Order of two Bloch levels at K in a hexagonal lattice with plane group p6mm

A particle in the infinite continuum has H = −∇² + V, with

V = −0.4 C₁
C₁ = cos x + cos y + cos(x − y)

The coordinates are the phases bᵢ·r of the cell's reciprocal basis, so ∇² = ∂x² + ∂x∂y + ∂y², with energies in units of ħ²b₁²/2m. Reciprocal vectors G = (h, j) have integer entries, and |G|² = h² + hj + j².

At Bloch vectors ±k, with k = (1/3, 1/3), sector A is even under (x, y) → (−x, −x + y) and (−y, −x). Sector B is odd under (−x, −x + y) and (x, x − y). Bound their lowest levels, E_A and E_B, and Δ = E_B − E_A.

Bounds are rounded outwards (lower ones down, upper ones up). Percentages, and bounds on Δ for this V, come from the printed numbers.

Term by term, V ≥ v = −(0.4×3) = −1.2.

Sector A has symmetrized waves of kinetic energy 1/3, 4/3, 7/3, …, of which four are needed.

function | kinetic energy t | mean square
f₁ = cos(2x/3 − y/3) + cos(x/3 − 2y/3) + cos(x/3 + y/3) | 1/3 | 3/2
f₂ = cos(4x/3 − 2y/3) + cos(2x/3 − 4y/3) + cos(2x/3 + 2y/3) | 4/3 | 3/2
f₃ = cos(5x/3 − 4y/3) + cos(5x/3 − y/3) + cos(4x/3 − 5y/3) + cos(4x/3 + y/3) + cos(x/3 − 5y/3) + cos(x/3 + 4y/3) | 7/3 | 3
f₄ = cos(7x/3 − 5y/3) + cos(7x/3 − 2y/3) + cos(5x/3 − 7y/3) + cos(5x/3 + 2y/3) + cos(2x/3 − 7y/3) + cos(2x/3 + 5y/3) | 13/3 | 3

C₁f₁ = f₁ + f₂ + (1/2) f₃
Vf₁ = −0.4 f₁ − 0.4 f₂ − 0.2 f₃
C₁f₂ = f₁ + (1/2) f₃ + (1/2) f₄
Vf₂ = −0.4 f₁ − 0.2 f₃ − 0.2 f₄

So f₁ has energy θ = 1/3 − 0.4 = −1/15, and squared couplings (after normalization) w₂ = 0.4² = 0.16 and w₃ = 0.2²×2 = 0.08. Orthogonal to f₁ and f₂, H ≥ t + v ≥ 7/3 − 1.2 = 17/15. So E = −0.263 is a lower bound if the Schur complement of H − E on f₁ and f₂ is nonnegative. Each other function lowers that by at most the product of its couplings over t + v − E, which leaves 3/2 × [[a, b], [b, c]], with
a = 589/3000 − 0.08/(4189/3000) ≥ 0.139
c = 4789/3000 − 0.08/(4189/3000) − 0.08/(10189/3000) ≥ 1.5154
|b| = |−0.4 − 0.08/(4189/3000)| ≤ 0.4573
As a > 0 and ac ≥ b², E_A ≥ −0.263. From above, f₁ + u f₂ has energy (−1/15 − 0.8 u + (4/3) u²)/(1 + u²), and u = 0.27 gives E_A ≤ −0.172.

Sector B starts at t = 1/3, 4/3, 7/3, …, of which seven are needed.

function | t | mean square
g₁ = cos(2x/3 − y/3) − cos(x/3 + y/3) | 1/3 | 1
g₂ = cos(4x/3 − 2y/3) − cos(2x/3 + 2y/3) | 4/3 | 1
g₃ = cos(5x/3 − y/3) − cos(4x/3 + y/3) | 7/3 | 1
g₄ = cos(5x/3 − 4y/3) − cos(x/3 + 4y/3) | 7/3 | 1
g₅ = cos(4x/3 − 5y/3) − cos(x/3 − 5y/3) | 7/3 | 1
g₆ = cos(7x/3 − 2y/3) − cos(5x/3 + 2y/3) | 13/3 | 1
g₇ = cos(7x/3 − 5y/3) − cos(2x/3 + 5y/3) | 13/3 | 1

C₁g₁ = −(1/2) g₁ − (1/2) g₂ + (1/2) g₃ + (1/2) g₄
Vg₁ = 0.2 g₁ + 0.2 g₂ − 0.2 g₃ − 0.2 g₄
C₁g₂ = −(1/2) g₁ − (1/2) g₃ + (1/2) g₅ + (1/2) g₆ + (1/2) g₇
Vg₂ = 0.2 g₁ + 0.2 g₃ − 0.2 g₅ − 0.2 g₆ − 0.2 g₇

Here θ = 1/3 + 0.2 = 8/15, and w₂ = 0.2² = 0.04, w₃ = 0.2² = 0.04 and w₄ = 0.2² = 0.04. Keeping g₁ and g₂, with E = 0.355 below 7/3 − 1.2:
a = 107/600 − 0.08/(467/600) ≥ 0.0755
c = 587/600 − 0.08/(467/600) − 0.08/(1667/600) ≥ 0.8467
|b| = |0.2 + 0.04/(467/600)| ≤ 0.2514
As a > 0 and ac ≥ b², E_B ≥ 0.355. From above, g₁ + u g₂ has energy (8/15 + 0.4 u + (4/3) u²)/(1 + u²), and u = −0.24 gives E_B ≤ 0.487.

So far 0.527 ≤ Δ ≤ 0.75, which already puts A lower. Now let P project on a sector's n functions of least kinetic energy, listed above or not. Ritz's upper bound ignores the rest. Schur's lower bound keeps the couplings to them, but lowers V to −1.2 among them. Aronszajn's lowers W = V + 1.2 ≥ 0 to WP(PWP)⁻¹PW, and also bounds the second level, which Temple's inequality needs.

sector | n | Ritz (upper) | Schur | Aronszajn | Temple | (upper − best lower)/splitting | time
A | 1 | −0.06 | −0.42 | −0.34 | −0.50 | 43% | 4 ms
A | 3 | −0.2241 | −0.2282 | −0.2279 | −0.2331 | 0.58% | 3 ms
A | 7 | −0.2273404 | −0.2273467 | −0.2273464 | −0.2273743 | 0.00092% | 4 ms
B | 1 | 0.54 | 0.03 | 0.06 | no bound | 74% | 11 ms
B | 5 | 0.4287 | 0.4240 | 0.4243 | 0.4131 | 0.67% | 2 ms
B | 12 | 0.425198 | 0.425181 | 0.425181 | 0.425055 | 0.0026% | 5 ms
B | 29 | 0.42518291 | 0.42518290 | 0.42518290 | 0.42518288 | 1.5×10⁻⁶% | 11 ms

Hence 0.65252330 ≤ Δ ≤ 0.65252931, and A is lower. Among all the levels at this k (uncertified), E_A is band 1 and E_B is shared by bands 2 and 3.

First-order perturbation theory gives Δ = 0.6. Second order gives −1/15 − 0.16/1 − 0.08/2 ≈ −0.2667 for A, which is provably too low, by about 6.0% of |Δ|. For B it gives 8/15 − 0.04/1 − 0.08/2 ≈ 0.4533, which is provably too high, by about 4.3% of |Δ|.

With λV in place of V, the two unrounded second-order sums predict Δ ≈ 0.6 λ + 0.12 λ².

λ | predicted | certified Δ
−1 | −0.480 | [−0.448, −0.447]
0.25 | 0.158 | [0.156, 0.157]
0.5 | 0.330 | [0.321, 0.322]
1 | 0.720 | [0.652, 0.653]
2 | 1.68 | [1.20, 1.21]
4 | 4.32 | [1.90, 1.91]